An acceptor in a spherical valence band

The Luttinger parameters are γ₁ = 1 and γ₂ = γ₃ = 0.4. With spin-3/2 matrices J, in effective atomic units, H = p² − 0.4(p·J)² − 1/r. Enclose E, the second level with total angular momentum F = 7/2 and even parity, in the 3D continuum.

Bounds are rounded outwards (lower ones down, upper ones up), and each ε up to which W ≥ 0 is proved is rounded down. Gaps and percentages come from the printed numbers.

The bands' inverse masses are 0.2 and 1.8. The kinetic energy is ½p·Gp for a 12×12 matrix G, whose symmetric choice has eigenvalues −0.6 (×4), 1.4 (×6) and 3 (×2). The momenta commute, so 0.8iε_abc J_c can be added to G_ab for free, which makes them 0.2 (×10) and 5 (×2).

The kinetic energy is at least 0.1p², and the sector's second Coulomb level has n = 4, so E ≥ −1/(2·0.2·4²) ≥ −0.15625.

To prove E ≥ ε, show that H − ε has at most one negative eigenvalue. For a share t of the kinetic energy, write H − ε = [t(p² + λ²)/2 − 1/r] + W. The bracket is diagonal in the Sturmians, which are Coulomb functions with the common exponent λ and ⟨1/r⟩ = 1. Its entries are tλn − 1, with n = radial nodes + ℓ + 1, so only the first few are negative. W is a sum of squares ‖Xψ‖². Projecting each Xψ on a few Sturmians can only lower it, and leaves a finite matrix (Bazley–Fox).

Take t = 0.19, λ = 1.1 and ε = −0.11496, so that W = ½p·(G − 0.19)p + 0.00001. Drop the last term, which is positive. Let c₁ to c₈ be ψ's coefficients on (nℓ) = 3d, 4d, 5d, 5g, 6d, 6g, 7d, 7g. The bracket is nonnegative on all others, and on these it gives
  −0.373c₁² − 0.164c₂² + 0.045c₃² + 0.045c₄² + 0.254c₅² + 0.254c₆² + 0.463c₇² + 0.463c₈².
Projected on n ≤ 6, the term in p·(G − t)p adds
  1.699(c₁ + 0.3843c₂ − 0.06393c₃ + 0.9475c₄ − 0.1253c₅ + 0.3596c₆ − 0.06264c₇ + 0.1405c₈)²
  + 1.882(c₂ + 0.4014c₃ − 0.04939c₄ − 0.3260c₅ + 0.9356c₆ − 0.1630c₇ + 0.3657c₈)²
  + 1.716(c₃ − 0.1230c₄ + 0.003364c₅ − 6.411e-4 c₆ − 0.4060c₇ + 0.9109c₈)²
  + 0.04136(c₄ + 0.2091c₆ − 0.04566c₈)²
  + 0.01412(c₅ − 0.1906c₆ + (2/3)c₇ − 0.4470c₈)²
  + 0.03101(c₆ + (√22/11)c₈)²
  + 0.005500(c₇)²
  + 0.02462(c₈)².
The sum has the diagonal 1.33, 1.97, 2.07, 1.64, 0.495, 2.15, 0.814, 2.21. Eliminating c₈ down to c₁ gives the pivots 2.21, 0.548, 1.90, 0.296, 1.51, 0.418, 0.084, −0.284. With only one negative pivot, E ≥ −0.11496.

Now every square is projected on n ≤ N + 1. The upper bound is Rayleigh–Ritz's on n ≤ N, with its own λ, and both are checked in interval arithmetic.
N | functions | λ | t | lower | upper | gap/binding | seconds, given λ
4 | 2 | 1.1 | 0.18 | −0.1090 | −0.025 | 0.85 | 0.05
5 | 4 | 1 | 0.198 | −0.1033 | −0.032 | 0.72 | 0.06
7 | 8 | 1 | 0.198 | −0.09929 | −0.09806 | 0.012 | 0.06
9 | 12 | 1 | 0.198 | −0.099002 | −0.098857 | 0.0015 | 0.08
12 | 18 | 1 | 0.197 | −0.0989569 | −0.0989457 | 1.1e-4 | 0.06
16 | 26 | 1 | 0.197 | −0.09895225 | −0.09895102 | 1.2e-5 | 0.08
22 | 38 | 1.5 | 0.087 | −0.098951358 | −0.098951287 | 7.2e-7 | 0.08
The binding energy obeys 0.098951287 ≤ −E ≤ 0.098951358, and relative gaps use its lower end. The earlier lower bounds fall short of the best upper one by 58% (heaviest mass) and 16% (the worked projection).

At N = 16 and λ = 1, a small t leaves more Sturmians with tλn < 1, and a large t makes W ≥ 0 fail sooner:
t | 1/(tλ) | W ≥ 0 is proved up to ε = | lower
0.02 | 50.0 | −0.01000 | none found
0.05 | 20.0 | −0.02500 | none found
0.1 | 10.0 | −0.05000 | −0.0989585
0.19 | 5.26 | −0.09500 | −0.0989526
0.197 | 5.08 | −0.09850 | −0.09895225

The best Ritz function's moments (uncertified) are ⟨1/r⟩ ≈ 0.198, ⟨r⟩ ≈ 6.61 and ⟨p²⟩ ≈ 0.955. The weights of ℓ = 2 and 4 are 0.4666 and 0.5334.

Other levels, bounded the same way:
sector | level | lower | upper | level − E ≥ | ≤
F = 3/2, even | 1 | −1.290157 | −1.290098 | −1.191206 | −1.191146
F = 3/2, odd | 1 | −0.571172 | −0.571169 | −0.472221 | −0.472217
F = 5/2, odd | 1 | −0.328648 | −0.328646 | −0.229697 | −0.229694
F = 7/2, even | 1 | −0.158983 | −0.158977 | −0.060032 | −0.060025

Varying a factor on γ₂ and γ₃:
factor | binding at least | at most
0.3 | 0.032619 | 0.032621
0.6 | 0.042011 | 0.042015
0.9 | 0.072037 | 0.072038
1 | 0.098951 | 0.098952